Frustrating spins 2 on a 6-site fragment of the triangular lattice

All 6 sites have spin s = 2. H = Σ J Sᵢ·Sⱼ over 7 bonds:
J = 1 on 1–3, 2–3, 2–5, 3–4, 5–6
J = x on 1–2, 3–5
As x rises from 0, bound the first point x* at which the ground state's total spin changes.

Bounds are rounded outwards (lower ones down, upper ones up), and the intercepts and slopes of the states' lines are rounded up. Percentages come from the printed bounds.

Write H = A + xB. For x ≤ 0, Lieb–Mattis applies to the sublattices {1,2,4,6} and {3,5}, of spins 4×2 = 8 and 2×2 = 4, so S = 4. Let E be the lowest energy with S = 4, and F that of the other 12 sectors. Certified diagonalization (0.1 s) gives, at x = 0:
S | multiplets | energy ≥ | slope ⟨B⟩ ≤
0 | 65 | −17.867 | 1.932
1 | 180 | −19.860 | 2.165
2 | 260 | −21.363 | 4.181
3 | 295 | −22.575 | 5.687
4 | 285 | −23.638 | 7.065
5 | 240 | −20.901 | 6.379
6 | 180 | −17.369 | 6.132
7 | 120 | −13.083 | 6.232
The 5 sectors left out have energy ≥ −8.097.

Split B into solvable pieces:
  S₁·S₂ ≥ −2×(2 + 1) = −6
  S₃·S₅ ≥ −2×(2 + 1) = −6
So B ≥ −6 − 6 = −12. By Weyl, F ≥ −22.575 − 12x while E's state at x = 0 gives E ≤ −23.637 + 7.065x, so x* ≥ 1.062/19.065 ≥ 0.0557.

E and F are concave, so they lie above their chords and below their states' lines ⟨A⟩ + x⟨B⟩. The spin holds while one of E's lines is under F's chords, and has changed once one of F's lines is under E's chords. A coarse scan first finds the spin changed at x = 0.5, so start there.
x = 0.5: E ≥ −20.63 with line −22.52 + 3.784x, and F ≥ −21.03 (S = 2) with line −19.581 − 2.894x.
  −23.637 + 7.065x minus F's chord is −1.062 at 0 and 0.9255 at 0.5, so x* ≥ 0.5×1.062/1.9875 ≥ 0.26.
  −19.581 − 2.894x minus E's chord is 4.057 at 0 and −0.398 at 0.5, so x* ≤ 0.5×4.057/4.455 ≤ 0.46.
x = 0.4: E ≥ −21.083 with line −23.15 + 5.171x, and F ≥ −21.054 (S = 3) with line −21.604 + 1.377x.
  [0, 0.4] is safe: at worst, at 0.4, −21.081 < −21.054.
  −23.15 + 5.171x minus F's chord is −0.0276 at 0.4 and 0.4655 at 0.5, so x* ≥ 0.4 + 0.1×0.0276/0.4931 ≥ 0.4055.
  −21.604 + 1.377x minus E's chord is 0.0298 at 0.4 and −0.2855 at 0.5, so x* ≤ 0.4 + 0.1×0.0298/0.3153 ≤ 0.4095.
x = 0.411: E ≥ −21.0265 with line −23.102 + 5.0502x, and F ≥ −21.0393 (S = 3) with line −21.5393 + 1.2167x.
  −23.102 + 5.0502x minus F's chord is −0.02792 at 0.4 and 0.0129322 at 0.411, so x* ≥ 0.4 + 0.011×0.02792/0.0408522 ≥ 0.4075.
  −21.5393 + 1.2167x minus E's chord is 0.03038 at 0.4 and −0.0127363 at 0.411, so x* ≤ 0.4 + 0.011×0.03038/0.0431163 ≤ 0.4078.

So 0.4075 ≤ x* ≤ 0.4078. The width is 0.074% of the lower end, and Weyl's bound reached 14% of that end. To first order in x, S = 1 would cross at (−19.86 + 23.638)/(7.065 − 2.165) ≈ 0.771. Classical spins start to cant near 0.333. Further diagonalization finds a ground state with S = 3 at x = 0.409; S = 2 at x = 0.5; S = 0 at x = 1, 1.5, 2, 3, 5 and 10.